Extinction rate of a population with dormancy

Each site of an infinite chain is empty (0) or holds a particle (active, A, or dormant, D). Strings of adjacent sites change as follows:
A → 0 at rate 1
A → D at rate 1.5
D → A at rate 2
A0 → AA and 0A → AA at rate 0.25 each
AA → AD and AA → DA at rate 0.5 each
Bound the gap α above the empty state: the supremum of the rates at which the mean particle number decays exponentially from every finite start.

Bounds are rounded outwards (lower ones down, upper ones up). Percentages come from the printed bounds.

Let [w] count the occurrences of a pattern w, with * for any site, and let a prime denote the expected rate of change. Empty sites can be eliminated, as in [A0] = [A] − [AA] − [AD]. Then
[A]′ = −2[A] + 2[D] − 1.5[AA] − 0.25[AD] − 0.25[DA]
[D]′ = 1.5[A] − 2[D] + [AA]
[AA]′ = 0.5[A] − 6.5[AA] + 1.75[AD] + 1.75[DA] + 0.5[A*A] − 1.5[AAA] − 0.5[ADA]
[AD]′ = 2[AA] − 4.5[AD] + 2[DD] + 0.25[A*D] + 0.5[AAA] − 0.75[AAD] − 0.25[ADD]
[DA]′ = 2[AA] − 4.5[DA] + 2[DD] + 0.5[AAA] + 0.25[D*A] − 0.75[DAA] − 0.25[DDA]
[DD]′ = 1.5[AD] + 1.5[DA] − 4[DD] + 0.5[AAD] + 0.5[DAA]

Lower bounds. These equations need not close. It is enough to find a combination F, at least a multiple of the particle number, with F′ ≤ −γF in every finite configuration; then α ≥ γ.
- F = 13[A] + 15[D] has F′ = −3.5[A] − 4[D] − 4.5[AA] − 3.25[AD] − 3.25[DA]. On the configurations A, D, AA, AD, DA, DD, −F′/F is 0.27, 0.27, 0.44, 0.38, 0.38, 0.27. In general −F′ − 0.26F = 0.12[A] + 0.1[D] + 4.5[AA] + 3.25[AD] + 3.25[DA] ≥ 0, so α ≥ 0.26.
- F = 84[A] + 100[D] − 17[AA] − 20[AD] − 20[DA] − 22[DD] = 66[A] + 78[D] + 18[0A] + 20[0D] + [AA] + 2[D0] has F′ = −26.5[A] − 32[D] + 4.5[AA] + 6.25[AD] + 6.25[DA] + 8[DD] − 8.5[A*A] − 5[A*D] + 5.5[AAA] + 4[AAD] + 8.5[ADA] + 5[ADD] − 5[D*A] + 4[DAA] + 5[DDA]. On the configurations A, D, AA, AD, DA, DD, −F′/F is 0.32, 0.32, 0.32, 0.32, 0.32, 0.31. In general −F′ − 0.3F = 1.3[A] + 0.6[D] + 1.15[0D] + 0.6[AA] + 0.9[AD] + 0.25[D0] + 8.5[A0A] + 5[A0D] + 3[AAA] + [AAD] + 5[D0A] + [DAA] ≥ 0, so α ≥ 0.3.

Upper bounds. Ending the process once its particles span more than 2 sites only speeds the decay. The shapes A, D, AA, AD, DA, DD then have the generator G = [[−3,1.5,0.5,0,0,0], [2,−2,0,0,0,0], [2,0,−6.5,2,2,0], [0,1,2,−4.75,0,1.5], [0,1,2,0,−4.75,1.5], [0,0,0,2,2,−4]]. The vector f = (28, 36, 36, 41, 41, 46) has −Gf = (12, 16, 14, 17.75, 17.75, 20) ≤ 0.445f, so α ≤ 0.445. Widths 1, 2, 3, 5, 7 with f optimized give 0.698, 0.434, 0.359, 0.3250, 0.32089 (the last in 2 s).

An F with F′ ≥ −γF likewise gives α ≤ γ. Linear programs over the patterns up to each length, verified in integers, give:
length | α ≥ | α ≤ | seconds
1 | 0.267 | 0.500 | 0.2
2 | 0.3182 | 0.355 | 0.2
3 | 0.32017 | 0.331 | 0.2
4 | 0.32032 | 0.3237 | 0.7
5 | 0.32034 | 0.3215 | 10

So 0.32034 ≤ α ≤ 0.32089, a width of 0.17% of the upper bound. Counts of single sites reach 83% of the upper bound.